Rotating before bounding: a Kitaev–Γ model on an open chain of three sites

Each site has a spin ½ with Pauli matrices X, Y, Z, and a string is a product of these. Enclose the lowest eigenvalue E₀ of
  (a) H = −X₁X₂ + 2Z₂Z₃ + Y₁Z₂ + Z₁Y₂ + X₂Y₃ + Y₂X₃
  (b) H = −3Z₁Z₂ − 2X₂X₃ + 2X₁Y₂ + 2Y₁X₂ + Y₂Z₃ + Z₂Y₃

Bounds, including intermediate ones, are rounded outwards (lower ones down, upper ones up). Percentages come from the rounded numbers as printed.

(a) A sum Σ aP of mutually anticommuting strings squares to Σ a², so it is at least −√(Σ a²). Splitting the terms into such groups,
  −X₁X₂ + Y₂X₃ ≥ −√(1 + 1) = −√2
  Y₁Z₂ + X₂Y₃ ≥ −√(1 + 1) = −√2
  Z₁Y₂ + 2Z₂Z₃ ≥ −√(1 + 4) = −√5
and E₀ ≥ −2√2 − √5 ≥ −5.0645.

A unitary U = exp(iθG/2) keeps the spectrum but changes this bound, so G and θ can be chosen to improve it. A string P that anticommutes with G becomes U†PU = cP + i·sPG, where c = cos θ and s = sin θ. G = Z₁X₂Z₃ with c = 0.6, s = −0.8 sends
  −X₁X₂ → −0.6X₁X₂ + 0.8Y₁Z₃, 2Z₂Z₃ → 1.2Z₂Z₃ + 1.6Z₁Y₂, Z₁Y₂ → 0.6Z₁Y₂ − 0.8Z₂Z₃, X₂Y₃ → 0.6X₂Y₃ + 0.8Z₁X₃
and gives H′ = −0.6X₁X₂ + 0.8Y₁Z₃ + 0.4Z₂Z₃ + 2.2Z₁Y₂ + Y₁Z₂ + 0.6X₂Y₃ + 0.8Z₁X₃ + Y₂X₃.
G = X₁Z₂X₃ with c = 0.6, s = 0.8 sends
  −0.6X₁X₂ → −0.36X₁X₂ − 0.48Y₂X₃, 0.4Z₂Z₃ → 0.24Z₂Z₃ − 0.32X₁Y₃, Y₁Z₂ → 0.6Y₁Z₂ + 0.8Z₁X₃, 0.8Z₁X₃ → 0.48Z₁X₃ − 0.64Y₁Z₂, Y₂X₃ → 0.6Y₂X₃ − 0.8X₁X₂
and gives H″ = −1.16X₁X₂ + 0.12Y₂X₃ + 0.8Y₁Z₃ + 0.24Z₂Z₃ − 0.32X₁Y₃ + 2.2Z₁Y₂ − 0.04Y₁Z₂ + 1.28Z₁X₃ + 0.6X₂Y₃.

Grouping again,
  −1.16X₁X₂ + 1.28Z₁X₃ + 0.24Z₂Z₃ ≥ −1.745
  −0.04Y₁Z₂ + 0.12Y₂X₃ − 0.32X₁Y₃ ≥ −0.345
  2.2Z₁Y₂ + 0.8Y₁Z₃ + 0.6X₂Y₃ ≥ −2.417
so E₀ ≥ −4.507.

For an upper bound, use the original H and take the state (unnormalized, with Z = 1 on ↑):
  4i|↑↑↑⟩ + (2 + 4i)|↑↑↓⟩ + 7|↑↓↑⟩ + (3 − i)|↑↓↓⟩ + 3|↓↑↑⟩ + (4 − 2i)|↓↑↓⟩ + 7i|↓↓↑⟩ + (1 + i)|↓↓↓⟩ on sites 1, 2 and 3, with ⟨X₁X₂⟩ = 138/175, ⟨Y₁Z₂⟩ = −34/35, ⟨Z₁Y₂⟩ = −138/175, ⟨X₂Y₃⟩ = ⟨Y₂X₃⟩ = −18/175, ⟨Z₂Z₃⟩ = −101/175
This gives ⟨H⟩ = −138/175 + 2·(−101/175) − 34/35 − 138/175 − 18/175 − 18/175 = −684/175 ≤ −3.9085.

Hence −4.507 ≤ E₀ ≤ −3.9085, a gap of 15% of the trial energy's depth below the spectrum's mean (at 0). Numerically (uncertified) E₀ ≈ −3.9210, so the lower bound has 98% of the slack.

(b) Grouping the terms,
  2Y₁X₂ + Y₂Z₃ ≥ −√(4 + 1) = −√5
  −3Z₁Z₂ − 2X₂X₃ ≥ −√(9 + 4) = −√13
  2X₁Y₂ + Z₂Y₃ ≥ −√(4 + 1) = −√5
and E₀ ≥ −2√5 − √13 ≥ −8.0777.

G = Z₁Y₂X₃ with c = 0.6, s = 0.8 sends
  −3Z₁Z₂ → −1.8Z₁Z₂ − 2.4X₂X₃, −2X₂X₃ → −1.2X₂X₃ + 1.6Z₁Z₂, 2X₁Y₂ → 1.2X₁Y₂ + 1.6Y₁X₃, Y₂Z₃ → 0.6Y₂Z₃ − 0.8Z₁Y₃
and gives H′ = −0.2Z₁Z₂ − 3.6X₂X₃ + 1.2X₁Y₂ + 1.6Y₁X₃ + 2Y₁X₂ + 0.6Y₂Z₃ − 0.8Z₁Y₃ + Z₂Y₃.

Grouping again,
  2Y₁X₂ + Z₂Y₃ ≥ −2.237
  −0.2Z₁Z₂ + 1.6Y₁X₃ + 0.6Y₂Z₃ ≥ −1.721
  1.2X₁Y₂ − 3.6X₂X₃ − 0.8Z₁Y₃ ≥ −3.879
so E₀ ≥ −7.837.

For an upper bound, use the original H and start from the uniform mixture with Y₁X₂ = −1, Z₁Z₂ = 1. Apply U in turn for
  G = Z₁Y₂X₃, c₁ = 12/13, s₁ = −5/13
  G = Y₁Y₂Y₃, c₂ = 12/13, s₂ = 5/13
  G = Z₁X₂Z₃, c₃ = 40/41, s₃ = −9/41
Only products of the fixed strings have nonzero means in the starting state, so ⟨Z₁Z₂⟩ = c₁c₃ − s₁s₂s₃ = 6015/6929, ⟨X₂X₃⟩ = −s₁c₃ − c₁s₂s₃ = 3140/6929, ⟨X₁Y₂⟩ = −c₁c₂ = −144/169, ⟨Y₁X₂⟩ = −c₂c₃ = −480/533, ⟨Y₂Z₃⟩ = s₁s₂c₃ + c₁s₃ = −2404/6929, ⟨Z₂Y₃⟩ = −s₂ = −5/13. This gives ⟨H⟩ = −3·(6015/6929) − 2·(3140/6929) + 2·(−144/169) + 2·(−480/533) − 2404/6929 − 5/13 ≤ −7.7474.

Hence −7.837 ≤ E₀ ≤ −7.7474, a gap of 1.2% of the trial energy's depth below the spectrum's mean (at 0). Numerically E₀ ≈ −7.7484, so the lower bound has 99% of the slack.